Building the Kantorovich potential of three electrons on 10 sites of a square lattice

A finite lattice model has three electrons, at most one per site. The sites are A (4,0), B (0,1), C (1,1), D (2,1), E (3,1), F (4,1), G (3,2), H (4,2), J (5,2), K (4,3):

          A
  B C D E F
        G H J
          K

The screened pair energy 100 exp(−r/2)/r is rounded to w = 61, 35, 18, 15, 9, 7, 7, 5, 3, 3, 2, 2 at squared distances r² = 1, 2, 4, 5, 8, 9, 10, 13, 16, 17, 20, 26. The mean occupations are ρ = A 0.2, B 0.6, C 0.6, D 0.4, E 0.2, F 0.2, G 0.2, H 0.2, J 0.2, K 0.2. A plan is a mixture of configurations (lists of occupied sites) with these means, and V is the least mean repulsion of any plan. No quantum state with these occupations has less.

The pair energies are
  B  C  D  E  F  G  H  J  K
A 3  7 15 35 61 15 18 15  7
B   61 18  7  3  7  3  2  2
C      61 18  7 15  7  3  5
D         61 18 35 15  7  9
E            61 61 35 15 15
F               35 61 35 18
G                  61 18 35
H                     61 61
J                        35

Given any potential u on the sites, call a configuration's repulsion minus its sum of u its net energy. If c is the lowest of the 120 net energies, averaging gives V ≥ c + Σ u_i ρ_i. Start from the Hartree potential Σ_{j≠i} w_ij ρ_j, rounded: u = A 42, B 49, C 73, D 79, E 84, F 67, G 72, H 71, J 42, K 42. The lowest is CEH, with c = 60 − 73 − 84 − 71 = −168, so V ≥ −168 + 188.8 = 20.8.

If every lowest configuration has at most k electrons in a set S, but ρ(S) > k, raising u on S by δ gains δ(ρ(S) − k), until a fuller configuration ties. Each step scans many sets for an S with a large gain. It lists the configurations that are lowest, then one that ties with them soonest and its present net energy.
1. S = BC has ρ = 1.2 but gets 1 from CEH. BCH has 2 there, at 71 − 49 − 73 − 71 = −122, so δ = 46. Now u = (42, 95, 119, 79, 84, 67, 72, 71, 42, 42), c = −214, V ≥ 30.
2. S = ADGJK has ρ = 1.2 but gets none from BCH, CEH. BDH has 1 there, at 36 − 95 − 79 − 71 = −209, so δ = 5. Now u = (47, 95, 119, 84, 84, 67, 77, 71, 47, 47), c = −214, V ≥ 36.
3. S = ABCDJK has ρ = 2.2 but gets at most 2 from BCH, BDH, CEH, CEJ. BDJ has 3 there, at 27 − 95 − 84 − 47 = −199, so δ = 15. Now u = (62, 110, 134, 99, 84, 67, 77, 71, 62, 62), c = −244, V ≥ 39.
4. S = AFG has ρ = 0.6 but gets none from BCH, BDH, BDJ, CEJ. ACG has 2 there, at 37 − 62 − 134 − 77 = −236, so δ = 8/2 = 4. Now u = (66, 110, 134, 99, 84, 71, 81, 71, 62, 62), c = −244, V ≥ 41.4.
5. S = BEGK has ρ = 1.2 but gets 1 from ACG, BCF, BCH, BDH, BDJ, CEJ. BCE has 2 there, at 86 − 110 − 134 − 84 = −242, so δ = 2. Now u = (66, 112, 134, 99, 86, 71, 83, 71, 62, 64), c = −246, V ≥ 41.8.

The lowest configurations can now be mixed into ρ, and such a plan attains the bound:
probability | configuration | repulsion | sum of u
0.2 | ACG | 7 + 15 + 15 = 37 | 283
0.2 | BCF | 61 + 3 + 7 = 71 | 317
0.2 | BDH | 18 + 3 + 15 = 36 | 282
0.2 | BDK | 18 + 2 + 9 = 29 | 275
0.2 | CEJ | 18 + 3 + 15 = 36 | 282
Hence V = 0.2·37 + 0.2·71 + 0.2·36 + 0.2·29 + 0.2·36 = 41.8, which is 52.92 below the mean field, Σ_{i<j} w_ij ρ_i ρ_j = 94.72. Relative to that 52.92, the gap was 40% initially, 22% after step 1, 5.3% after step 3 and 0.76% after step 4.

A state with this density exceeds V by its mean net energy above c. The next configurations are ACK (1 above), BDF (3 above), CGJ (3 above), BCJ (4 above), BCK (4 above) and ABC (5 above), which ties with one other. So any state with this density, quantum or classical, whose repulsion is at most 41.9 has at least 90% of its probability on the ten lowest ones.